Bounds from concavity in the ionic Hubbard model on the honeycomb bilayer at n = 1

Spin-½ electrons move on an infinite two-dimensional lattice with sites A, B, C and D in each cell. Each cell's bonds, with the far end's cell offset in brackets, are of two types:
  α: A–B, C–D, B–A(1,0), D–C(1,0), B–A(0,1), D–C(0,1), with t = 1
  β (between the layers): A–C, B–D, with t = 0.7
Each site has four bonds.

  H = −Σ_bonds t T_ij + Σ_sites [(U/2) q_i² + ε q_i],

with T_ij = Σ_σ (c†_iσ c_jσ + h.c.) and q_i = n_i − 1. Here U = 2; ε = 1 on A and D; ε = −1 on B and C. There is n = 1 electron per site, and e is the ground-state energy per site. What do energy bounds at other values of U prove about w = ⟨∂H/∂U⟩ per site, in any ground state at U = 2?

Bounds on e and w are rounded outwards (lower ones down, upper ones up). Gaps come from the printed numbers.

Here w = 0.25⟨q_i² on A and D⟩ + 0.25⟨q_i² on B and C⟩, averaged over equivalent terms. The ground state at U = 2 is a trial state at any other U, so e(U) ≤ e(2) + (U − 2)w. A lower bound at a larger U therefore limits w from below, and one at a smaller U from above.

Lower bounds come from Anderson's argument. In a symmetry-averaged state equivalent terms have equal means, so one cell of H − μ Σ q_i has the same mean as any cluster operator h with the same total coefficient for each type of term. That mean is at least the lowest level of h over all particle numbers. The equivalent sites are A ~ D and B ~ C. The coefficients are optimized on the sites A00 B00 D00 A01, and then on A00 B00 C00 D00 A01 C01 A10 C10, there with T_ij and S_i·S_j allowed on further pairs (S_i the spin at i), in 11 s a point. Sites are named by position, so B10 is site B of cell (1,0). Upper bounds are from mean-field states or strips in matrix-product states of bond dimension up to 64. The gap between the two is given relative to the energy that the upper bound gains over uncorrelated sites, filled at random so as to minimize just the on-site terms.

At U = 2, with sites numbered from 1 as listed, the coefficients on four sites, at μ = 0.31, round to
  h = −6(T_12 + T_24)/2 − 1.4 T_23 + 2(q_1² + q_4²)/2 + 2 q_2² + 1.38(q_1 + q_4)/2 − 2.62 q_2.
With 0, 1, 2, … electrons the lowest levels are about 5.24, −2.18, −7.798, −7.805, −7.803, −7.72, −6.63, −2.32, 2.76. The proved minimum gives e ≥ −7.8048/4 ≥ −1.952. A separate certificate, not shown, has less rounded coefficients, and its own minimum over all particle numbers gives −1.951.

At U = 4, the coefficients on four sites, at μ = −0.35, round to
  h = −6(T_12 + T_24)/2 − 1.4 T_23 + 3.98(q_1² + q_4²)/2 + 0.02 q_3² + 4 q_2² + 2.7(q_1 + q_4)/2 − 1.3 q_2.
The levels are about 6.60, −1.39, −6.239, −6.266, −6.268, −6.09, −3.81, 2.00, 9.40. The proved minimum gives e ≥ −6.2679/4 ≥ −1.567.

The table's other lower bounds, including all those on 8 sites, come from separate certificates that are not shown. Unless stated otherwise, what follows uses the better lower bound in each row.
U | lower bound, 4 sites | lower bound, 8 sites | upper bound | uncorrelated sites | gap
0 | −2.448 | −2.120 | – | – | –
0.5 | −2.313 | −1.971 | – | – | –
1 | −2.185 | −1.833 | −1.647 | −0.500 | 16%
1.5 | −2.064 | −1.703 | – | – | –
2 | −1.951 | −1.583 | −1.341 | 0 | 18%
3 | −1.746 | −1.367 | – | – | –
4 | −1.567 | −1.182 | −0.819 | 0 | 44%
6 | −1.281 | −0.893 | – | – | –
8 | −1.066 | −0.691 | – | – | –

The chords from U = 2 are:
  to 0: w ≤ (−1.341 + 2.120)/2 ≤ 0.390
  to 0.5: w ≤ (−1.341 + 1.971)/1.5 ≤ 0.420
  to 1: w ≤ (−1.341 + 1.833) ≤ 0.492
  to 1.5: w ≤ (−1.341 + 1.703)/0.5 ≤ 0.724
  to 3: w ≥ (−1.367 + 1.341) ≥ −0.026
  to 4: w ≥ (−1.182 + 1.341)/2 ≥ 0.079
  to 6: w ≥ (−0.893 + 1.341)/4 ≥ 0.112
  to 8: w ≥ (−0.691 + 1.341)/6 ≥ 0.108
So 0.112 ≤ w ≤ 0.390, from U = 6 and 0. The trial state has 0.298 (uncertified). With four sites the range is 0.045 to 0.554. The short chord to 3 is not the best, and over so small a step the gap 0.242 amounts to 0.24 in w.

At U = 1 the best chords go to 4 and 0: w ≥ (−1.182 + 1.647)/3 ≥ 0.155 and w ≤ (−1.647 + 2.120) ≤ 0.473, against 0.315 in the trial state.
At U = 4 the best chords go to 8 and 0: w ≥ (−0.691 + 0.819)/4 ≥ 0.032 and w ≤ (−0.819 + 2.120)/4 ≤ 0.326, against 0.171 in the trial state.
These two ranges overlap, so they do not prove that w changes at all. Concavity also fills in the table: e(2.5) is at least the average of −1.583 and −1.367, so at least −1.475, and at most −1.341 + 0.5 × (0.390) ≤ −1.146.